Quantum Max Cut on a graph with 11 vertices and 13 edges

On 11 qubits, hᵢⱼ = (1 − SWAPᵢⱼ)/2 projects on a singlet. Bound the top eigenvalue λ of Σ hᵢⱼ over the 13 edges 1–2, 2–3, 2–4, 2–10, 3–4, 4–5, 5–6, 6–7, 6–8, 7–8, 8–9, 8–11, 10–11.

Bounds are rounded outwards (lower ones down, upper ones up). Percentages come from the printed bounds, and the share of λ that the matching achieves is rounded down.

Any state's score bounds λ from below. A maximum cut, {1,3,5,7,8,10} | {2,4,6,9,11}, misses 2–4, 7–8, and scores 11/2 as a product state. Singlets on the matching 2–3, 4–5, 6–7, 8–9, 10–11 leave 1/4 on the other edges, and score 5 + 8/4 = 7.

From above, a star of d edges has Σh ≤ (d+1)/2, so the positive parts of 2⟨h⟩ − 1 form a fractional matching. Its dual, yᵢ + yⱼ ≥ 1 with y = 1 on {2,4,6,8,10} (0 elsewhere), gives λ ≤ (13 + 5)/2 = 9.

Squares of Hermitian operators are nonnegative, and expand by h² = h and {hᵢⱼ, hᵢₖ} = (hᵢⱼ + hᵢₖ − hⱼₖ)/2. Images are under (1 9)(2 8)(3 7)(4 6)(10 11).
  (10 − 7h₁,₂ − 2h₂,₃ − h₂,₄ − 4h₂,₁₀)² = 100 − 66.5h₁,₂ − 24h₂,₃ − 12.5h₂,₄ − 44h₂,₁₀ − 7h₁,₃ − 3.5h₁,₄ − 14h₁,₁₀ − h₃,₄ − 4h₃,₁₀ − 2h₄,₁₀, weight 4, 2 images
  (7 − 2h₂,₄ − 4(h₃,₄ + h₄,₅))² = 49 − 16h₂,₄ − 28(h₃,₄ + h₄,₅) − 4(h₂,₃ + h₂,₅) − 8h₃,₅, weight 4, 2 images
  (3 − 2(h₄,₅ + h₅,₆))² = 9 − 6(h₄,₅ + h₅,₆) − 2h₄,₆, weight 27
  (6 − 3h₂,₁₀ − 5h₁₀,₁₁)² = 36 − 19.5h₂,₁₀ − 27.5h₁₀,₁₁ − 7.5h₂,₁₁, weight 5, 2 images
  (3 − 2(h₂,₃ + h₂,₄ + h₃,₄))² = 9 − 6(h₂,₃ + h₂,₄ + h₃,₄), weight 27, 2 images
The weighted sum is ≥ 0, with constant 2×4×100 + 2×4×49 + 27×9 + 2×5×36 + 2×27×9 = 2281. Dropping non-edges, each coefficient of −h should reach 275:
  1–2, 8–9: 4×66.5 = 266, short by 9 each
  2–3, 7–8: 4×24 + 4×4 + 27×6 = 274, short by 1 each
  2–4, 6–8: 4×12.5 + 4×16 + 27×6 = 276
  2–10, 8–11: 4×44 + 5×19.5 = 273.5, short by 1.5 each
  3–4, 6–7: 4×1 + 4×28 + 27×6 = 278
  4–5, 5–6: 4×28 + 27×6 = 274, short by 1 each
  10–11: 2×5×27.5 = 275
Since h ≤ 1, λ ≤ (2281 + 25)/275 < 8.3855.

Diagonalization certifies 7.7964 ≤ λ ≤ 7.7965. Measured from the lower end, the stars are 15% off and these squares 7.6%. At level k of a hierarchy, a semidefinite program finds the best sum of squares of degree-k polynomials in Paulis or swaps:
  Pauli level 1 (30 moments): λ ≤ 10.6976, 37% off
  swap level 1 (540 moments, 0.2 s): λ ≤ 7.9111, 1.5% off
  Pauli level 2 (540 moments, 0.5 s): λ ≤ 7.8307, 0.44% off
  swap level 1 plus products of two edges (1362 moments, 2 s): λ ≤ 7.7991, 0.035% off

Uncertified ⟨h⟩ at swap level 1 (in brackets, the top eigenstate), for one edge of each symmetry class: 0.83 (0.88) on 1–2, 0.43 (0.38) on 2–3, 0.31 (0.27) on 2–4, 0.54 (0.51) on 2–10, 0.71 (0.73) on 3–4, 0.71 (0.68) on 4–5, 0.86 (0.86) on 10–11. The relaxation puts 17.586 on the 55 pairs within {1…11}, where a total spin ≥ 1/2 allows (11 − 1)(11 + 3)/8 = 17.5. That constraint alone gives 7.9101, closing 1% of the gap.

Total spin 11/2 scores 0. For each lower total spin S, the top eigenvalue, and its bound from swap level 1 with ⟨hS²⟩ = S(S+1)⟨h⟩ imposed:
  S = 9/2, irrep [10,1], dimension 11 − 1 = 10: 2.619; bound 2.667
  S = 7/2, irrep [9,2], dimension 55 − 11 = 44: 5.180; bound 5.232
  S = 5/2, irrep [8,3], dimension 165 − 55 = 110: 6.659; bound 6.830
  S = 3/2, irrep [7,4], dimension 330 − 165 = 165: 7.309; bound 7.646
  S = 1/2, irrep [6,5], dimension 462 − 330 = 132: 7.796; bound 7.910
Only S = 1/2 has a bound reaching λ.

By the printed squares alone, the matching achieves 7/8.3855 ≥ 83.4% of λ.